The magnetization curve of the spin-3/2 Heisenberg asymmetric sawtooth chain

Each cell n ∈ ℤ has spins aₙ and bₙ of length 3/2 (ħ = 1), and

H = H₀ − h Sᶻ_total, with H₀ = Σₙ [aₙ·bₙ + 0.5 bₙ·aₙ₊₁ + 0.75 aₙ·aₙ₊₁].

Bound M, the ground state's Sᶻ per cell, for h ≥ 0.

Bounds on energies, M and h are rounded outwards (lower ones down, upper ones up). Widths come from the printed bounds.

Let e(h) be the ground-state energy per cell. At h = 4.8, the translates of

K = a₁·b₁ + 0.5 b₁·a₂ + 0.75 a₁·a₂ − 3 aᶻ₁ − 1.8 aᶻ₂ − 4.8 bᶻ₁

add up to H. The lowest sectors of K begin at −10.293 for total Sᶻ = 3/2 (10 states), −10.674 for 5/2 (6), −10.391 for 7/2 (3) and −9.3375 for 9/2 (1). So e(4.8) ≥ −10.674.

Below, L ≤ e comes in the same way from clusters of up to five spins, with the best added operator that cancels between translates. These are separate certificates, which are not printed, and L(4.8) = −10.4 improves on the bound from K. A matrix-product state with ⟨H₀⟩ ≤ ε and magnetization m (both rounded safely) gives e ≤ U = ε − hm, rounded up. Reversing all spins shows that M ≥ 0 for h > 0. A ground state at h is a trial state at h′, so (h′ − h)M ≤ U(h) − L(h′), and the best h′ on each side gives the last column. A cluster certificate proves M = 3 for h > 6.872.

h | ε | m | U | L | proved M
0 | −3.9608 | 0 | −3.9608 | −4.006 | within ±0.56
0.6 | −3.8358 | 0.6255 | −4.2111 | −4.294 | 0.34 to 0.94
1.2 | −3.5704 | 0.9243 | −4.6795 | −4.771 | 0.64 to 1.20
1.8 | −3.2352 | 1.1477 | −5.301 | −5.396 | 0.88 to 1.43
2.4 | −2.7656 | 1.3717 | −6.0576 | −6.157 | 1.10 to 1.65
3 | −2.2348 | 1.5688 | −6.9412 | −7.047 | 1.30 to 1.85
3.6 | −1.5898 | 1.7642 | −7.9409 | −8.046 | 1.48 to 2.05
4.2 | −0.8033 | 1.9658 | −9.0596 | −9.172 | 1.68 to 2.24
4.8 | 0.1174 | 2.1703 | −10.3 | −10.4 | 1.88 to 2.45
5.4 | 1.1718 | 2.3771 | −11.6645 | −11.775 | 2.10 to 2.62
6 | 2.3799 | 2.589 | −13.1541 | −13.231 | 2.29 to 2.80
6.6 | 3.7465 | 2.8057 | −14.7711 | −14.829 | 2.56 to 2.95
7.2 | 5.0625 | 3 | −16.5375 | −16.5375 | 3

The trial magnetization rises at every step of this grid until it saturates.

At h = 3.6, the rows 3 and 4.8 give (−7.047 + 7.9409)/0.6 ≤ M ≤ (−7.9409 + 10.4)/1.2. That interval depends on the cluster (a run of sites in the order a₁, b₁, a₂, …) as follows. The row a₁b₁a₂ beats the −10.674 of K on the same cluster, because K has only simple weights and no other added operator.

best of up to three clusters of each length, by the sum of both L | L(3) | L(4.8) | M(3.6) | width, as a part of saturation | time
a₁b₁a₂ | −7.49 | −10.663 | 0.75 to 2.27 | 51% | 0.1 s
a₁…b₂ | −7.472 | −10.655 | 0.78 to 2.27 | 50% | 0.3 s
first table (up to 5 spins) | −7.047 | −10.4 | 1.48 to 2.05 | 19% | 4 s

The rounded table can't prove an exactly flat plateau, but it limits how wide one can be. A state of magnetization M has ⟨H₀⟩ ≥ L + hM for every row of the first table. To be a ground state it must lie at or below every trial energy, which is possible only between the fields listed here for chosen values of M.

M | ⟨H₀⟩ ≥ | lowest h | highest h
0 | −4.006 | 0 | (−3.8358 + 4.006)/0.6255 ≤ 0.28
1 | −3.571 | (−3.571 + 3.8358)/(1 − 0.6255) ≥ 0.70 | (−2.7656 + 3.571)/(1.3717 − 1) ≤ 2.17
2 | −0.772 | (−0.772 + 1.5898)/(2 − 1.7642) ≥ 3.46 | (1.1718 + 0.772)/(2.3771 − 2) ≤ 5.16